Band bottom of a tetragonal array of quantum dots with space group P4₃2₁2

A particle in the infinite continuum has H = −∇²/(4π²) + V. The cell is spanned by perpendicular vectors of lengths 1, 1 and 1.5. With centres in fractional coordinates, V = −8 in balls of radius 0.25 centred at (0.2, 0.8, 0.55), (0.2, 0.8, 0.95), (0.3, 0.3, 0.2), (0.3, 0.3, 0.8), (0.7, 0.7, 0.3), (0.7, 0.7, 0.7), (0.8, 0.2, 0.05) and (0.8, 0.2, 0.45); and V = 0 elsewhere. Bound its least energy E₀.

Bounds are rounded outwards (lower ones down, upper ones up), and each term in a sum's upper bound is rounded up. Percentage widths come from the printed numbers.

The balls fill f = 8×(4π/3)×0.25³/1.5 ≈ 0.34907 of the cell. So ⟨V⟩ ≈ −2.793, its variance is σ² ≈ 14.542, and −8 ≤ E₀ ≤ −2.79. Wave vectors are listed in the reciprocal basis, so exp(2πi G·r) is periodic for integers G = (h, j, l), and |G|² = h² + j² + (4/9)l². The ground state is periodic, and every wave but the constant has kinetic energy t = |G|² ≥ 4/9. Temple's bound fails, since 4/9 − 8 doesn't exceed ⟨V⟩. Capping all those t at 4/9 lowers H to 4/9 + V minus 4/9 times the projector on the constant. So E is a lower bound if 4/9 + V − E is positive, with harmonic mean at least 4/9. At E = −7.72 that mean is 1/(0.34907/(4/9 − 0.28) + 0.65093/(4/9 + 7.72)) ≈ 0.454.

The Fourier coefficients are V(G) = V f F S, where F = 3(sin x − x cos x)/x³ at x = 2π|G| × radius, and S is the mean of exp(−2πi G·r) over the centres. Let w sum |V(G)|² over a set of equivalent G, so that by Parseval the w total σ². Among the first shells, it vanishes for (0, 0, 1), (1, 0, 0) and (0, 0, 2). Off the constant, H ≥ t − 8, so by the Schur complement any E below −68/9 with Σ w/(t − 8 − E) ≤ ⟨V⟩ − E is a lower bound. Try E = −7.71, with F and w calculated from unrounded values:

G | count | t | x | F | S | w | w/(t − 0.29) ≤
(1, 0, 1) | 8 | 13/9 | 1.89 | 0.686 | 0.147 − 0.147i | 1.2682 | 1.099
(1, 1, 0) | 4 | 2 | 2.22 | 0.586 | 0.095 | 0.09767 | 0.058
(1, 1, 1) | 8 | 22/9 | 2.46 | 0.513 | 0.091i | 0.1355 | 0.063
(1, 0, 2) | 8 | 25/9 | 2.62 | 0.463 | 0.25 | 0.83463 | 0.336
(1, 1, 2) | 8 | 34/9 | 3.05 | 0.330 | 0.732 | 3.6358 | 1.043

The remaining 8.5702, or 59% of σ², has t ≥ 4 and adds at most 2.311. The total, 4.910, is under ⟨V⟩ − E ≥ 4.917, so E₀ ≥ −7.71, which beats −7.72.

In real space, cut out a ball of radius 0.278 around each dot, with a free (Neumann) wall, which can only lower the energy. These don't overlap, and H ≥ 0 between them. At E = −6.42 the radial solution sin(qr)/r has q ≈ 7.898, no node, and u′/u ≈ −7.37 at r = 0.25. The outer solution, with decay rate 15.92 and no slope at the wall, has the lower value −7.38 there. Joined, they make a positive u with Hu ≥ Eu, so E₀ ≥ −6.42, which is better than −7.71.

Now keep all waves below t = Λ, and write [g] for a function's matrix in them. Schur's bound subtracts ([V²] − [V]²)/(Λ − 8 − E) from [V]. Capping the kinetic energy at Λ replaces [V] by [1/(Λ + V − E)]⁻¹ − Λ + E, since a positive g is at least [1/g]⁻¹. Either way, E is a lower bound if t plus that matrix has no eigenvalue below E.

waves | Λ | Ritz (upper) | Schur | capped | width/(⟨V⟩ − E₀) | time
1 | 4/9 | −2.79 | −9.67 | −7.72 | 178% | 5 ms
17 | 2 | −4.03 | −8.85 | −6.86 | 102% | 8 ms
45 | 4 | −4.40 | −7.72 | −6.12 | 62% | 16 ms
145 | 76/9 | −5.49 | −5.97 | −5.77 | 10% | 90 ms
375 | 16 | −5.52 | −5.71 | −5.66 | 5.1% | 0.9 s
1009 | 265/9 | −5.561 | −5.619 | −5.611 | 1.8% | 15 s

So −5.611 ≤ E₀ ≤ −5.561. The table's percentages take ⟨V⟩ − E₀ as 2.768. From 145 waves on, the width falls about as Λ^−1.4. The Ritz state has kinetic energy 1.6, and 89% of its weight in the balls, which fill 35%.

Second-order perturbation theory has Σw/t ≈ 0.8780 + 0.0488 + 0.0554 + 0.3005 + 0.9624, plus at most 2.143. Its energy, in [−7.19, −5.03], isn't placed on either side of E₀ by these bounds.

At other strengths:

V scaled by | ⟨V⟩ | capped, one wave | E₀ from 375 waves
−1 | 2.79 | 0.14 | [1.069, 1.144]
0.25 | −0.70 | −1.74 | [−0.925, −0.909]
1 | −2.79 | −7.72 | [−5.66, −5.52]
4 | −11.17 | −31.72 | [−29.02, −28.62]